Magnetization steps of spins 3/2 on a 10-site fragment of the simple cubic lattice

All 10 sites have spin s = 3/2. H = Σ J Sᵢ·Sⱼ over 13 bonds:
J = 1 on 1–3, 1–6, 2–3, 2–7, 3–4, 3–5, 3–8, 4–9, 5–10, 6–8, 7–8, 8–9, 8–10
Bound the lowest energy E(S) of each total spin. With M the total Sᶻ, which M are provably the ground state's in H − hM?

Bounds on E(S) are rounded outwards (lower ones down, upper ones up). Gaps, steps and percentages come from the printed numbers.

The polarized state has E(15) = 13×2.25 = 29.25. A magnon Σ uᵢS⁻ᵢ lowers this by ε if εuᵢ = Σⱼ J sⱼ(uᵢ − uⱼ). Here Σⱼ J sⱼ is 3 on {1,2,4,5,6,7,9,10} and 7.5 on {3,8}, which leads to ε(ε − 3/2)³(ε − 3)(ε − 9/2)³(ε − 15/2)(ε − 21/2) = 0. The largest ε is 10.5. With each spin split into 2s spins 1/2, magnons are bosons whose hard cores and SᶻSᶻ repulsion (J > 0) only raise the energy, so E(15 − k) ≥ 29.25 − 10.5k, and ε is the saturation field. A mode with this ε has u = 4 on {8}, 1 on {1,2,4,5}, −1 on {6,7,9,10} and −4 on {3}.

For S = 12, split H − 8M into solvable pieces and their symmetry images, whose minima add up to a lower bound. S(A) sums the spins on the sites A, and a ⊗ b → c gives the sizes of two spins and of their sum. M′ is a piece's own M:
  S₁·S₆ − 3M′ is least at 3/2 ⊗ 3/2 → 2: −3/4 − 3×2 = −27/4; likewise S₂·S₇, S₄·S₉ and S₅·S₁₀
  S₃·S₈ − (4/3)M′ is least at 3/2 ⊗ 3/2 → 1: −11/4 − (4/3)×1 = −49/12
  (1/3) S₃·S(1,2,4) − (5/3)M′ is least at 3/2 ⊗ 9/2 → 4: (1/3)×(−17/4) − (5/3)×4 = −97/12 [8 images]
Bonds in several pieces get their full J: 3×1/3 = 1 on 1–3 (and bonds equivalent by symmetry). The pieces' fields total 3 + 3×5/3 = 8 on 1, 2, 4, 5, 6, 7, 9, 10; 4×5/3 + 4/3 = 8 on 3, 8. The sum is −4×27/4 − 49/12 − 8×97/12 = −383/4, so at M = S, E(S) ≥ −383/4 + 8S.

A moment bound minimizes ⟨H⟩ requiring only ⟨O†O⟩ ≥ 0 for spin polynomials O of a given degree (at degree 3, scalars and vectors on connected sites), and that S² acts as S(S+1) in the moments used. From degree 2 it also uses two facts about a sector's lowest state: ⟨[H, Sᵢ·Sⱼ×Sₖ]⟩ = 0, and ⟨[O, [H, O]]⟩ ≥ 0 for O = Σ c Sᵢ·Sⱼ. At S = 12 the sizes are 6 (<0.1 s), 63 (<0.1 s) and 210 (0.1 s) moments. Certified bounds on E(S), with the pieces retuned for each S:
S | multiplets | magnons ≥ | pieces ≥ | degree 1 ≥ | degree 2 ≥ | degree 3 ≥ | trial ≤
14 | 9 | 18.750 | 18.750 | −3.434 | 18.673 | 18.749 | 18.750
13 | 45 | 8.250 | 8.750 | −10.749 | 9.248 | 9.425 | 9.427
12 | 165 | −2.250 | 0.250 | −17.057 | 1.008 | 1.304 | 1.311
11 | 485 | −12.750 | −7.569 | −22.511 | −5.927 | −5.585 | −5.572
10 | 1197 | −23.250 | −14.750 | −27.257 | −11.631 | −11.290 | −11.266
9 | 2553 | −33.750 | −20.250 | −31.403 | −16.309 | −15.972 | −15.923
8 | 4785 | −44.250 | −25.306 | −35.023 | −20.220 | −19.888 | −19.816
7 | 7965 | −54.750 | −28.750 | −38.167 | −23.563 | −23.237 | −23.159
6 | 11,845 | −65.250 | −31.000 | −40.869 | −26.421 | −26.112 | −26.036
5 | 15,753 | −75.750 | −33.000 | −43.153 | −28.834 | −28.554 | −28.484
4 | 18,657 | −86.250 | −34.679 | −45.035 | −30.825 | −30.583 | −30.523
3 | 19,425 | −96.750 | −35.822 | −46.529 | −32.405 | −32.210 | −32.162
2 | 17,225 | −107.250 | −36.750 | −47.643 | −33.576 | −33.434 | −33.400
1 | 11,925 | −117.750 | −36.750 | −48.382 | −34.343 | −34.253 | −34.233
0 | 4269 | −128.250 | −36.750 | −48.751 | −34.717 | −34.656 | −34.652

Relative to the spectrum's width, about 29.25 + 34.652 = 63.902, the worst gaps to the trial energies are 146% for magnons (at S = 0), 8.7% for pieces (at S = 7), 35% for degree 1 (at S = 14), 0.63% for degree 2 (at S = 7) and 0.12% for degree 3 (at S = 7).

M = S is lowest wherever its trial energy − hS is below the lower bound − hS′ of every other spin S′. That proves these steps below saturation:
  M = 0 between h = 0 and −34.253 + 34.652 = 0.399
  M = 1 between h = −34.233 + 34.656 = 0.423 and −33.434 + 34.233 = 0.799
  M = 2 between h = −33.4 + 34.253 = 0.853 and −32.21 + 33.4 = 1.19
  M = 3 between h = −32.162 + 33.434 = 1.272 and −30.583 + 32.162 = 1.579
  M = 4 between h = −30.523 + 32.21 = 1.687 and −28.554 + 30.523 = 1.969
  M = 5 between h = −28.484 + 30.583 = 2.099 and −26.112 + 28.484 = 2.372
  M = 6 between h = −26.036 + 28.554 = 2.518 and −23.237 + 26.036 = 2.799
  M = 7 between h = −23.159 + 26.112 = 2.953 and −19.888 + 23.159 = 3.271
  M = 8 between h = −19.816 + 23.237 = 3.421 and −15.972 + 19.816 = 3.844
  M = 9 between h = −15.923 + 19.888 = 3.965 and −11.29 + 15.923 = 4.633
  M = 10 between h = −11.266 + 15.972 = 4.706 and −5.585 + 11.266 = 5.681
  M = 11 between h = −5.572 + 11.29 = 5.718 and 1.304 + 5.572 = 6.876
  M = 12 between h = 1.311 + 5.585 = 6.896 and 9.425 − 1.311 = 8.114
  M = 13 between h = 9.427 − 1.304 = 8.123 and 18.75 − 9.427 = 9.323
  M = 14 between h = 18.75 − 9.425 = 9.325 and 29.25 − 18.75 = 10.5
The widest of these, at 4/5 of the full M, spans 12% of the saturation field. The graph is bipartite, so Lieb–Mattis gives S = 0 at h = 0 without any numerics.